Anticommutation bounds for Ising bonds with mixed axes on a cuboctahedron

With Pauli matrices X, Y, Z on 12 sites, H is the sum of
−3XᵢXⱼ on i–j = 1–7, 3–5, 8–9, 10–11
−ZᵢZⱼ on i–j = 1–2, 1–6, 2–8, 4–5, 4–10, 5–6, 8–12, 10–12
−3YᵢYⱼ on i–j = 1–3, 2–3, 2–9, 3–4, 4–9, 5–11, 6–7, 6–11, 7–8, 7–12, 9–10, 11–12
Bound its lowest eigenvalue E₀.

Bounds, including those on the stars' eigenvalues, are rounded outwards (lower ones down, upper ones up). Percentages come from the printed bounds.

The 24 terms alone give E₀ ≥ −16×3 − 8×1 = −56. If strings P anticommute in pairs, (Σ cP)² = Σ c². Split H into such groups, and add up their minima:
  −3X₁X₇ − Z₁Z₆ − 3Y₁Y₃ ≥ −√19
  −3X₃X₅ − Z₄Z₅ − 3Y₃Y₄ ≥ −√19
  −3X₈X₉ − Z₂Z₈ − 3Y₇Y₈ ≥ −√19
  −3X₁₀X₁₁ − Z₄Z₁₀ − 3Y₉Y₁₀ ≥ −√19
  −Z₁Z₂ − 3Y₂Y₉ ≥ −√10
  −Z₅Z₆ − 3Y₆Y₁₁ ≥ −√10
  −Z₈Z₁₂ − 3Y₁₁Y₁₂ ≥ −√10
  −Z₁₀Z₁₂ − 3Y₇Y₁₂ ≥ −√10
  the 4 terms left, one by one, ≥ −12
So E₀ ≥ −4×√19 − 4×√10 − 4×3 ≥ −42.085.

Halving some terms between two groups does better:
  −1.5X₁X₇ − Z₁Z₂ − 3Y₁Y₃ ≥ −3.5
  −1.5X₁X₇ − Z₁Z₆ − 3Y₆Y₇ ≥ −3.5
  −1.5X₃X₅ − Z₄Z₅ − 3Y₃Y₄ ≥ −3.5
  −1.5X₃X₅ − 0.5Z₅Z₆ − 3Y₅Y₁₁ ≥ −√11.5
  −1.5X₈X₉ − 0.5Z₂Z₈ − 3Y₂Y₉ ≥ −√11.5
  −1.5X₈X₉ − 0.5Z₈Z₁₂ − 3Y₇Y₈ ≥ −√11.5
  −1.5X₁₀X₁₁ − 0.5Z₄Z₁₀ − 3Y₉Y₁₀ ≥ −√11.5
  −1.5X₁₀X₁₁ − Z₁₀Z₁₂ − 3Y₁₁Y₁₂ ≥ −3.5
  −0.5Z₂Z₈ − 3Y₂Y₃ ≥ −√9.25
  −0.5Z₄Z₁₀ − 3Y₄Y₉ ≥ −√9.25
  −0.5Z₅Z₆ − 3Y₆Y₁₁ ≥ −√9.25
  −0.5Z₈Z₁₂ − 3Y₇Y₁₂ ≥ −√9.25
So E₀ ≥ −4×3.5 − 4×√11.5 − 4×√9.25 ≥ −39.731.

Or split H into stars, each with half of each of one site's bonds. Their lowest eigenvalues are at least −2.346 for {1,5,8,10}, −3.163 for {2,4,6,12} and −4.744 for {3,7,9,11}, so E₀ ≥ −41.012.

From above, take a stabilizer state with Y₁Y₃ = Y₂Y₃ = Y₂Y₉ = Y₃Y₄ = Y₅Y₁₁ = Y₆Y₇ = Y₆Y₁₁ = Y₇Y₈ = Y₇Y₁₂ = Y₉Y₁₀ = +1. Then Y₄Y₉ = Y₂Y₃·Y₂Y₉·Y₃Y₄ = +1 and Y₁₁Y₁₂ = Y₆Y₇·Y₆Y₁₁·Y₇Y₁₂ = +1. The other 12 terms average 0, as each anticommutes with one of these (X₁X₇ with Y₁Y₃, X₃X₅ with Y₁Y₃, X₈X₉ with Y₂Y₉, X₁₀X₁₁ with Y₅Y₁₁, Z₁Z₂ with Y₁Y₃, Z₁Z₆ with Y₁Y₃, Z₂Z₈ with Y₂Y₃, Z₄Z₅ with Y₃Y₄, …). So E₀ ≤ −12×3 = −36.

A Lanczos vector on 4096 states certifies E₀ ≤ −37.94290. Relative to that upper bound, the groups are 4.7% off, the stars 8.1% and the stabilizer state 5.1%. A moment bound minimizes ⟨H⟩ requiring only ⟨O†O⟩ ≥ 0, for O in the span of 1 and:
  the 36 single Paulis (28 moments after symmetry): no gain over −56
  the 24 terms, knowing only which anticommute (Lovász): E₀ ≥ −39.166, 3.2% off
  the terms, with their true products (65 moments): E₀ ≥ −39.133, 3.1% off
  + all strings on a site or bond (568 moments, 0.3 s): E₀ ≥ −38.463, 1.4% off
  + products of touching terms (818 moments, 0.7 s): E₀ ≥ −37.967, 0.064% off
  + products of any two terms (2006 moments, 13 s): E₀ ≥ −37.9438, 0.0024% off

Uncertified means of each type of term:
term | Lovász | last relaxation | a ground state
XX | 0.320 | 0.248 | 0.248
ZZ | 0.278 | 0.114 | 0.114
YY | 0.920 | 0.946 | 0.946